Casimir bounds for Fe₄ as a sulfide-bridged cubane

All 4 sites are Fe²⁺ (s = 2). H = Σ J Sᵢ·Sⱼ over 6 bonds (model values, cm⁻¹):
J = 150 on 1–4, 2–3, 2–4
J = 100 on 1–2, 1–3, 3–4
Bound E₀, the lowest of its 625 energies, by splitting H into solvable pieces.

Bounds are rounded outwards (lower ones down, upper ones up). Gaps, the slack and its shares come from the printed numbers.

If H is a sum of pieces, E₀ is at least the sum of their lowest eigenvalues. S(A) sums the spins on the sites A, so S(A)² = Σ s(s+1) + 2Σ Sᵢ·Sⱼ. Two such spins of sizes a and b, coupled to c (written a ⊗ b → c), have S(A)·S(B) = [c(c+1) − a(a+1) − b(b+1)]/2. Images are under (1 3)(2 4).

Minimizing each bond, E₀ ≥ −3×100×2×(2 + 1) − 3×150×2×(2 + 1) = −4500. That would need S₁·S(2,3,4) = −3×6 = −18, below its minimum −14.

A star is a site with some of its neighbours. A linear program shares the couplings among stars:
  75 S₂·S(1,3,4) ≥ −75×2×(6 + 1) = −1050; likewise S₄·S(1,2,3)
  25 S₁·S(2,4) ≥ −25×2×(4 + 1) = −250; likewise S₃·S(2,4)
  50 S₁·S(3,4) ≥ −50×2×(4 + 1) = −500; likewise S₃·S(1,2)
Pairs in several pieces get their full J: 75 + 25 = 100 on 1–2; 2×50 = 100 on 1–3; 75 + 50 + 25 = 150 on 1–4; 2×75 = 150 on 2–4 (and pairs equivalent by symmetry). So E₀ ≥ −2×1050 − 2×250 − 2×500 = −3600. No weights do better: ⟨Sᵢ·Sⱼ⟩ = −4 on 1–2, 1–3, 2–4, 3–4; −6 on 1–4, 2–3 obeys all such inequalities at this energy. But it makes S(1,2,3,4)² = 24 + 2×(−4×4 − 2×6) = −32, below its minimum 0.

Adding triangles and tetrahedra:
  50 S(1,2,3,4)² ≥ 0
  25 S₂·S(3,4) ≥ −25×2×(4 + 1) = −250; likewise S₄·S(1,2)
  25 S₁·S₄ ≥ −25×2×(2 + 1) = −150; likewise S₂·S₃
Pairs in several pieces get their full J: 100 + 2×25 = 150 on 1–4, 2–4 (and pairs equivalent by symmetry). Subtract the squares' s(s+1) terms, 200×6 = 1200. So E₀ ≥ −2×250 − 2×150 − 1200 = −2000. Bicliques such as S(1,2)·S(3,4) gain nothing.

Any state's mean energy bounds E₀ from above. A collinear state with 3, 4 down frustrates 1–2, 3–4 and gives −3×600 − 400 + 2×400 = −1400. In a coupled state Sᵢ acts as gᵢS(A) (projection theorem), with g = 1 at first. Joining A to B adds the energy K times the product S(A)·S(B), where K = Σ J gᵢgⱼ over the bonds between them:
  Align S(1,2) to 4: g = 1/2, inner bonds 100×4 = 400.
  Align S(3,4) to 4: g = 1/2, inner bonds 100×4 = 400.
  S(1,2) with S(3,4), 4 ⊗ 4 → 0: product (0 − 20 − 20)/2 = −20, K = 100×(1/2)×(1/2) + 3×150×(1/2)×(1/2) = 137.5, energy −2750.
So E₀ ≤ 2×400 − 2750 = −1950, with S = 0.

method | certified E₀ | relative gap to −1961.05
6 bonds | ≥ −4500.0 | 129%
+ 16 stars | ≥ −3600.0 | 84%
+ 5 triangles and tetrahedra | ≥ −2000.0 | 2.0%
+ 3 bicliques | ≥ −2000.0 | 2.0%
+ mixtures of S(A)², S(B)², S(A)·S(B) (<0.1 s) | ≥ −2000.0 | 2.0%
SDP, ⟨O†O⟩ ≥ 0 for O linear in the spins (4 moments, <0.1 s) | ≥ −2100.1 | 7.1%
SDP, O quadratic (17 moments, <0.1 s) | ≥ −1962.03 | 0.050%
collinear | ≤ −1400.0 | 29%
coupled | ≤ −1950.0 | 0.56%
diagonalization (blocks ≤ 17, <0.1 s) | −1961.06 to −1961.05 | 0

Uncertified ⟨Sᵢ·Sⱼ⟩, averaged over images, in the ground state (coupled state in brackets): 3.84 (4.00) on 1–2, −4.46 (−5.00) on 1–3, −5.38 (−5.00) on 1–4, −4.46 (−5.00) on 2–4. The last split's slack, −1961.05 + 2000 = 38.95, divides among its pieces by how far their means in that state (from unrounded correlations) exceed their minima:
piece | mean | minimum | share with images
25 S₁·S₄ | −134.45 | −150 | 80%
25 S₂·S(3,4) | −246.1 | −250 | 20%
50 S(1,2,3,4)² | 0 | 0 | 0%

Diagonalization finds S = 0 for the ground state. It puts other total spins, led by 1, above −1837.4, so at least 123.65 cm⁻¹ higher.